A two-dimensional donor in a magnetic field: moment bounds

In effective atomic units H = ½(p + A)² − 1/r in the continuum plane, with A_φ = 0.25r and no spin. Enclose E, the lowest level that goes as e^(imφ) with m = −1.

Bounds are rounded outwards (lower ones down, upper ones up). Gaps and percentages come from the printed numbers.

The radial potential is 0.5/r² − 1/r − 0.25 + 0.03125r². Without the charge, the lowest radial function is g = r exp(−0.125r²), at 0.25. Write E = 0.25 − b. Then b > 0, and dropping the r² term gives b ≤ 13/18.

The true radial function ψ is positive, so μⱼ = ∫rʲgψ dr are moments of a positive measure. Testing the equation against rʲg gives (b + 0.25j)μⱼ₊₁ = μⱼ + ½j(j + 2)μⱼ₋₁. From μ₀ = 1,
  μ₁ = 1/b
  μ₂ = (μ₁ + (3/2)μ₀)/(b + 0.25) = (4 + 6b)/[b(1 + 4b)]
  μ₃ = (μ₂ + 4μ₁)/(b + 0.5) = (16 + 44b)/[b(1 + 4b)(1 + 2b)]
  μ₄ = (μ₃ + (15/2)μ₂)/(b + 0.75) = (184 + 596b + 360b²)/[b(1 + 4b)(1 + 2b)(3 + 4b)]
  μ₅ = (μ₄ + 12μ₃)/(b + 1) = (760 + 2948b + 2472b²)/[b(1 + 4b)(1 + 2b)(3 + 4b)(1 + b)]
  μ₆ = (μ₅ + (35/2)μ₄)/(b + 1.25) = (15920 + 66392b + 76808b² + 25200b³)/[b(1 + 4b)(1 + 2b)(3 + 4b)(1 + b)(5 + 4b)]

So every Hankel determinant of the moments is positive. Each is cleared of positive factors here, and solved within the interval left so far.
  μ₀μ₂ − μ₁²: −1 + 6b² > 0, so b ≥ 0.40824.
  μ₁μ₃ − μ₂²: 7 + 11b − 18b² > 0, which gains nothing at this precision.
  3×3, from μ₀ to μ₄: 2 + 23b − 156b² − 996b³ − 336b⁴ + 3632b⁵ + 3456b⁶ > 0, so b ≥ 0.50459.
  3×3, from μ₁ to μ₅: −2 + 111b + 2117b² + 9363b³ + 9600b⁴ − 22676b⁵ − 53512b⁶ − 29376b⁷ > 0, so b ≤ 0.55430.
  4×4, from μ₀ to μ₆: 1100 + 29188b + 281803b² + 1322360b³ + 2341920b⁴ − 5451520b⁵ − 34839472b⁶ − 56916736b⁷ + 13571712b⁸ + 170668032b⁹ + 239868672b¹⁰ + 144777216b¹¹ + 33177600b¹² > 0, so b ≥ 0.52422.

To illustrate, take b a little off the final result. At b = 0.52, μ₁ to μ₆ are 1.923077, 4.445554, 11.89986, 35.62325, 117.3826 and 418.5251, and the matrix from μ₀ has pivots 1.00, 0.747, 0.837 and −5.0. At b = 0.54, μ₁ to μ₇ are 1.851852, 4.242850, 11.20217, 33.35159, 108.9465, 386.9270 and 1471.394, and the matrix from μ₁ has pivots 1.85, 1.48, 1.30 and −50. So both are excluded.

Exact root isolation continues this, with abs(b) taken at the last upper bound:
last moment | degree in b | b ≥ | b ≤ | gap/abs(b) | seconds
μ₂ | 2 | 0.40 | 0.73 | 0.63 | <0.001
μ₃ | 2 | 0.40 | 0.73 | 0.63 | <0.001
μ₄ | 6 | 0.50 | 0.73 | 0.44 | 0.003
μ₅ | 7 | 0.504 | 0.555 | 0.097 | 0.003
μ₆ | 12 | 0.524 | 0.555 | 0.059 | 0.005
μ₇ | 14 | 0.5242 | 0.5295 | 0.010 | 0.008
μ₈ | 20 | 0.5269 | 0.5295 | 0.0049 | 0.02
μ₉ | 22 | 0.52692 | 0.52744 | 9.9e-4 | 0.02
μ₁₀ | 30 | 0.52721 | 0.52744 | 4.4e-4 | 0.04
μ₁₁ | 33 | 0.527217 | 0.527266 | 9.3e-5 | 0.05
μ₁₂ | 42 | 0.527246 | 0.527266 | 3.8e-5 | 0.1
μ₁₃ | 45 | 0.5272468 | 0.5272512 | 8.3e-6 | 0.1
μ₁₄ | 56 | 0.5272495 | 0.5272512 | 3.2e-6 | 0.2
So −0.2772512 ≤ E ≤ −0.2772495. First-order theory gives b ≈ √0.25·Γ(3/2)/Γ(2) ≈ 0.4431, which understates the binding by 16%.